Two coupled potential curves

(a) A particle on the line with two internal states has H = −d²/dx² + [[V₁, C], [C, V₂]] (ħ²/2m = 1), with V₁ = x², V₂ = x² − x + 4 and C = x. Enclose its lowest energy E₀.
(b) As in (a), with V₂ = x² − 2x + 4.

Bounds are rounded outwards (lower ones down, upper ones up). Gaps and percentages come from the rounded numbers as printed.

(a) Each channel obeys −d²/dx² ≥ W′ − W² with a W of its own. So with Uᵢ = Vᵢ + Wᵢ′ − Wᵢ², H ≥ E if U₁ > E and (U₁ − E)(U₂ − E) ≥ C² everywhere.

Take W₁ = W₂ = 5x/6, and E = 4/5. Then
  U₁ − E = 11x²/36 + 1/30
  U₂ − E = 11x²/36 − x + 121/30
  (U₁ − E)(U₂ − E) − C² = 121x⁴/1296 − 11x³/36 + 131x²/540 − x/30 + 121/900 = (121/1296)(x² − 18x/11 − 1/5)² + (97/3240)(x − 153/97)² + 35341/628560
so E₀ ≥ 4/5 = 0.8.

Upper bound. Put exp(−a(x − bᵢ)²/2) in channel i, with overlap exp(−a(b₁ − b₂)²/4). For a = 1, b₁ = 0 and b₂ = 1, the channels' energies are 1/2 + 1/2 = 1 and 1/2 + 1/2 + 4 = 5, and their coupling is e^(−1/4)/2. So E₀ ≤ 3 − √(2² + e^(−1/2)/4) < 0.963.

So 0.800 ≤ E₀ ≤ 0.963, a gap of 18% of the height above the lower adiabatic curve's minimum (0.910). Numerically (uncertified) E₀ ≈ 0.9097. On the same scale the lower bound misses it by 12%, and the upper by 5.9%.

(b) Take W₁ = W₂ = 2x/3, and E = 5/8. Then
  U₁ − E = 5x²/9 + 1/24
  U₂ − E = 5x²/9 − 2x + 97/24
  (U₁ − E)(U₂ − E) − C² = 25x⁴/81 − 10x³/9 + 137x²/108 − x/12 + 97/576 = (25/81)x²(x − 9/5)² + (29/108)(x − 9/58)² + 2705/16704
so E₀ ≥ 5/8 = 0.625.

For a = 1, b₁ = 0 and b₂ = 1, the channels' energies are 1/2 + 1/2 = 1 and 1/2 + 1/2 + 3 = 4, and their coupling is e^(−1/4)/2. So E₀ ≤ 5/2 − √((3/2)² + e^(−1/2)/4) < 0.951.

So 0.625 ≤ E₀ ≤ 0.951, a gap of 37% of the height above the lower adiabatic curve's minimum (0.891). Numerically (uncertified) E₀ ≈ 0.8913. On the same scale the lower bound misses it by 30%, and the upper by 6.7%.